SU(3) electrons at fillings 2/5, 4/5 and 7/3 of the n = 1 Landau level, above a metal gate

Electrons with three degenerate flavours on the infinite plane are confined to the n = 1 Landau level, with ν particles per flux quantum. Lengths are in magnetic lengths ℓ, and energies in e²/ℓ. A metal plane at distance 3 gives each charge an opposite image. The pair potential is v(r) = 1/r − 1/√(r² + 36), with transform v̂(k) = 2π(1 − exp(−6k))/k. The level's form factor is F = 1 − (1/2)x, with x = k². We bound ε, the least interaction energy per particle less the uniform mean field, over all flavour states, in this projected model.

Bounds are rounded outwards: lower ones and their terms down, and upper ones (the trial states' energies) up. Gaps and percentages come from the printed numbers.

The guiding centres Rⱼ have a structure factor s = ⟨|Σⱼ exp(ik·Rⱼ)|²⟩/N ≥ 0, averaged over angles and without the mean density's peak. Write x = k² and [f] = ∫s f exp(−x/2) dx. A particle has on average aₘ = 2ν − 2(−1)ᵐ + [Lₘ] ≥ 0 partners of relative angular momentum m, with Laguerre's Lₘ(x). Swapping a pair's flavours gives −(−1)ᵐ, so the SU(3) generators' structure factor, also nonnegative, has moments [Lₘ]′ = 16/3 − (4/3)aₘ for even m and −16/3 + (2/3)aₘ for odd m. Pairs of holes can't be negative in number either, so aₘ ≥ 16 − 24/ν for odd m and 8 − 12/ν for even m. With U = (1 − (1/2)x)² v̂/(4π), ε = ε₀ + [U]/2, where ε₀ = −½∫U exp(−x/2) dx = −0.39253, rounded down. Since s ≥ 0, any W ≤ U has [W] ≤ [U], and any Y ≥ 0 has [Y] ≥ 0. A certificate is a W whose moment the constraints bound from below. Interval arithmetic proves each inequality for all x > 0.

ν = 2/5.
W = (2959/30000)L₀ − (1/15000)L₁ + (2879/30000)L₂ + (91/7500)L₃ = 31/150 − (428/1875)x + (3971/30000)x²/2 − (91/7500)x³/6 ≤ U
Y = 0.0002L₀ − 0.0001L₁ + 0.0001L₂ − 0.0001L₃ = 0.0001 + 0.0002x − 0.0002x²/2 + 0.0001x³/6 ≥ 0

x | 0.5 | 1 | 2.2 | 4 | 9.2 | 15
U | 0.3920 | 0.1247 | 0.0034 | 0.2500 | 2.136 | 5.454
W | 0.1088 | 0.0426 | 0.0033 | 0.2231 | 2.134 | 4.849
Y | 0.0002 | 0.0002 | 0.0002 | 0.0004 | 0.0065 | 0.0369

So [W] − [Y]′ = 0.3624 − (31/75)ν + 0.0989a₀ + 0.0961a₂ + 0.0122a₃, and ε ≥ −0.39253 + 0.09853 = −0.29400.

ν = 4/5.
W = 0.08L₀ + 0.079L₂ + 0.005L₃ = 0.164 − 0.173x + 0.094x²/2 − 0.005x³/6 ≤ U

x | 0.5 | 1 | 2.1 | 4 | 7 | 10 | 18.4
U | 0.3920 | 0.1247 | 0.0009 | 0.2500 | 1.181 | 2.530 | 7.838
W | 0.0891 | 0.0372 | 0.0003 | 0.1707 | 0.9702 | 2.301 | 7.702

So [W] = 0.308 − 0.328ν + 0.08a₀ + 0.079a₂ + 0.005a₃, and ε ≥ −0.39253 + 0.02280 = −0.36973.

ν = 7/3.
W = 0.091L₀ + 0.089L₂ + 0.008L₃ = 0.188 − 0.202x + 0.113x²/2 − 0.008x³/6 ≤ U

x | 0.5 | 1 | 2.1 | 4 | 7 | 12.7
U | 0.3920 | 0.1247 | 0.0009 | 0.2500 | 1.181 | 4.016
W | 0.1010 | 0.0412 | 0.0006 | 0.1987 | 1.085 | 4.004

So [W] ≥ 0.02666 + 0.091(a₀ − 20/7) + 0.089(a₂ − 20/7) + 0.008(a₃ − 40/7), and ε ≥ −0.39253 + 0.01333 = −0.37920.

Upper bounds come from Hartree–Fock states with full flavours and one partly filled. Uniform occupation f of a flavour gives its particles fε₀.

State | ν = 2/5 | ν = 4/5 | ν = 7/3
uniform occupation | −0.1570 | −0.3140 | −0.3551
stripes | −0.2493 (period 5) | −0.3401 (period 5.3) | −0.3693 (period 5)
triangular Wigner crystal | −0.2503 | −0.3475 (of holes) | −0.3707
triangular crystal of 2-particle bubbles | −0.2562 | −0.3348 (of holes) | −0.3702
triangular crystal of 3-particle bubbles | −0.2386 | – | −0.3657

Optimized lower bounds follow, first from the pair constraints up to a given m, and last with one group of them left out.

Constraints | ν = 2/5 | ν = 4/5 | ν = 7/3 | Time
s ≥ 0 alone | −0.3926 | −0.3926 | −0.3926 | –
m ≤ 1 | −0.3926 | −0.3926 | −0.3926 | 0.04 s
m ≤ 3 | −0.2926 | −0.3693 | −0.3792 | 0.07 s
m ≤ 5 | −0.2923 | −0.3670 | −0.3792 | 0.1 s
m ≤ 7 | −0.2921 | −0.3669 | −0.3791 | 0.1 s
m ≤ 11 | −0.2920 | −0.3667 | −0.3791 | 0.2 s
m ≤ 15 | −0.2920 | −0.3667 | −0.3791 | 0.2 s
m ≤ 19 | −0.2920 | −0.3667 | −0.3791 | 0.3 s
m ≤ 19 without aₘ ≥ 0 | −0.3926 | −0.3926 | −0.3791 | –
m ≤ 19 without the flavour channel | −0.2920 | −0.3667 | −0.3791 | –
m ≤ 19 without hole pairs | – | – | −0.3926 | –

With gaps relative to the best trial energy:
At ν = 2/5, −0.2920 ≤ ε ≤ −0.2562 (14%); at maximal polarization, the pair constraints of the one partly filled flavour give ε ≥ −0.2917.
At ν = 4/5, −0.3667 ≤ ε ≤ −0.3475 (5.5%); at maximal polarization, the pair constraints of the one partly filled flavour give ε ≥ −0.3521.
At ν = 7/3, −0.3791 ≤ ε ≤ −0.3707 (2.3%); at maximal polarization, the pair constraints of the one partly filled flavour give ε ≥ −0.3761.

The first amplitudes at the relaxations' optima are uncertified, and 0 means under 0.0005.

m | 0 | 1 | 2 | 3 | 4 | 5 | 6 | 7
pseudopotential Vₘ | 0.457 | 0.269 | 0.309 | 0.178 | 0.131 | 0.104 | 0.0856 | 0.0724
ν = 2/5: aₘ with pair constraints | 0 | 0.59 | 0 | 0 | 0 | 5.33 | 1.18 | 0
in the best trial state | 0 | 1.14 | 0 | 0.86 | 0 | 1.68 | 0 | 2.07
ν = 4/5: aₘ with pair constraints | 0 | 3.07 | 0 | 0.93 | 4.29 | 0 | 0 | 4.84
in the best trial state | 0 | 3.00 | 0 | 3.04 | 0 | 3.18 | 0 | 3.35
ν = 7/3: aₘ with pair constraints | 2.86 | 6.39 | 2.86 | 5.71 | 3.86 | 6.39 | 2.86 | 5.71